A ground-state bootstrap for a spin-½ chain with XZX, XX and Z terms

Each site n ∈ ℤ has a spin ½, with Pauli matrices Xₙ, Yₙ, Zₙ, and

H = Σₙ [−XₙZₙ₊₁Xₙ₊₂ + XₙXₙ₊₁ − Zₙ].

Without a trial state, bound ⟨XₙZₙ₊₁Xₙ₊₂⟩ and the energy per site, e, in every translation-invariant ground state.

Bounds are rounded outwards (lower ones down, upper ones up). Widths and percentages come from the printed bounds.

A ground state is stationary and no local operator A can lower its energy, so ⟨[H, A]⟩ = 0 and ⟨A†[H, A]⟩ ≥ 0. Here

[H, Xₙ] = 2i(−Yₙ − Xₙ₋₁YₙXₙ₊₁),
[H, Yₙ] = 2i(Xₙ + Xₙ₋₁Zₙ + ZₙXₙ₊₁ − Xₙ₋₂Zₙ₋₁Zₙ + Xₙ₋₁XₙXₙ₊₁ − ZₙZₙ₊₁Xₙ₊₂),
[H, Zₙ] = 2i(−Xₙ₋₁Yₙ − YₙXₙ₊₁ + Xₙ₋₂Zₙ₋₁Yₙ + YₙZₙ₊₁Xₙ₊₂).

A semidefinite program over locally translation-invariant density matrices on four spins gives only ⟨XₙZₙ₊₁Xₙ₊₂⟩ ≥ −1. Each line adds one equation, or the real part of one inequality, rescaled and with its strings translated to the origin. It was picked for its gain and brevity, from up to 12 violated ones tried at that step. Its value at the previous optimum and the program's new bound follow. Any last steps that gained almost nothing are left out.
- A = X₁ + 2iY₁: ⟨5Z₁ − 8X₁X₂ − 4X₁X₃ + 13X₁Z₂X₃⟩ ≥ 4 (was −13.00), and now ⟨XₙZₙ₊₁Xₙ₊₂⟩ ≥ −0.250.
- A = 2X₁X₂ + iY₁X₂ − 2Z₁Z₂: ⟨6Z₁ − 5X₁X₂ − Y₁Y₂ − 2Z₁Z₂ − 2X₁X₃ + 4X₁X₂Z₃ + 12X₁Z₂X₃ + 4Z₁X₂X₃ + X₁Z₂Z₃X₄⟩ ≥ 2 (was −1.02), and now ⟨XₙZₙ₊₁Xₙ₊₂⟩ ≥ −0.168.
- A = X₁X₂ + Y₁Y₂ + Z₁Z₂: ⟨2X₁X₂ − 2X₁X₃ + X₁X₂Z₃ − 4X₁Z₂X₃ + Z₁X₂X₃ + X₁Z₂X₄ + X₁Z₃X₄⟩ ≤ 0 (was 1.13), and now ⟨XₙZₙ₊₁Xₙ₊₂⟩ ≥ −0.156.
- A = X₁ + iY₁: ⟨Z₁ − X₁X₂ − X₁X₃ + 2X₁Z₂X₃⟩ ≥ 1 (was 0.67), and now ⟨XₙZₙ₊₁Xₙ₊₂⟩ ≥ −0.105.

Starting afresh from ⟨XₙZₙ₊₁Xₙ₊₂⟩ ≤ 1:
- A = X₁Y₂: ⟨Z₁ + 2X₁X₂ − Y₁Y₂ + X₁Z₂X₃ − X₁Z₂Z₃X₄⟩ = 0 (was 1.00), and now ⟨XₙZₙ₊₁Xₙ₊₂⟩ ≤ 0.948.

Starting afresh from e ≤ 1.733:
- A = Z₂ + X₁X₂ + 2iX₁Y₂: ⟨11Z₁ − 12X₁X₂ + Y₁Y₂ − 4Z₁Z₂ − 8X₁X₃ + 13X₁Z₂X₃ + 4X₁Z₃X₄ − X₁Z₂Z₃X₄⟩ ≥ 8 (was −28.78), and now e ≤ 0.124.
- A = Y₁Z₂ + 2iZ₁X₂ − Z₁Y₂: ⟨4Z₁ − 6X₁X₂ + Y₁Y₂ + 2X₁X₃ + 2X₁X₂Z₃ + 4X₁Z₂X₃ − X₁Z₂X₄ − X₁Z₃X₄ − 2X₁Z₂X₃Z₄ + X₁Z₂Z₃X₄⟩ ≥ 2 (was −2.66), and now e ≤ −0.159.
- A = 2Y₁ + 2Y₁Z₂ − iZ₁X₂: ⟨7Z₁ − 18X₁X₂ − 2Y₁Y₂ + 8Z₁Z₂ + 4X₁X₃ − 8X₁X₂Z₃ + 27X₁Z₂X₃ + 4X₁Z₂X₄ + 8X₁Z₂X₃Z₄ − 2X₁Z₂Z₃X₄⟩ ≥ 4 (was −3.88), and now e ≤ −0.192.

The state may be averaged over complex conjugation and over the Pauli strings that commute with H, which settles many equations. With the remaining ones that fit the window (for single strings A within it), and the inequalities of all A on k adjacent spins, the bounds are as follows. Widths are those of e, relative to the estimate |e| ≈ 1.6776 from the trial state below.

spins | k | equations | ⟨XₙZₙ₊₁Xₙ₊₂⟩ | e | width / |e| | time
3 | 1 | 0 | −0.106 to 1 | −1.733 to 0.049 | 106% | 0.06 s
4 | 2 | 2 | −0.073 to 0.948 | −1.733 to −0.482 | 75% | 0.09 s
5 | 3 | 14 | 0.124 to 0.868 | −1.689 to −1.120 | 34% | 0.6 s
6 | 3 | 68 | 0.133 to 0.834 | −1.689 to −1.185 | 30% | 8 s

A matrix-product state of bond dimension 16 has ⟨XₙZₙ₊₁Xₙ₊₂⟩ = 0.5175 and proves e ≤ −1.6776. On six spins:

conditions | ⟨XₙZₙ₊₁Xₙ₊₂⟩
equations only | −0.834 to 0.834
equations, k = 1 | −0.009 to 0.834
equations, k = 2 | 0.048 to 0.834
equations, k = 3 | 0.133 to 0.834
e ≤ −1.6776 only | 0.459 to 0.610
equations, k = 3, e ≤ −1.6776 | 0.501 to 0.545

The interval from commutators, of width 0.701, is 4.6 times wider than the one from the trial energy, of width 0.151. On six spins positivity alone gives e ≥ −1.689, and commutators add nothing to these digits. Without a trial state, the best bounds are 0.133 ≤ ⟨XₙZₙ₊₁Xₙ₊₂⟩ ≤ 0.834 and −1.689 ≤ e ≤ −1.185. They come from the first table's row for six spins. The programs' certificates are not printed.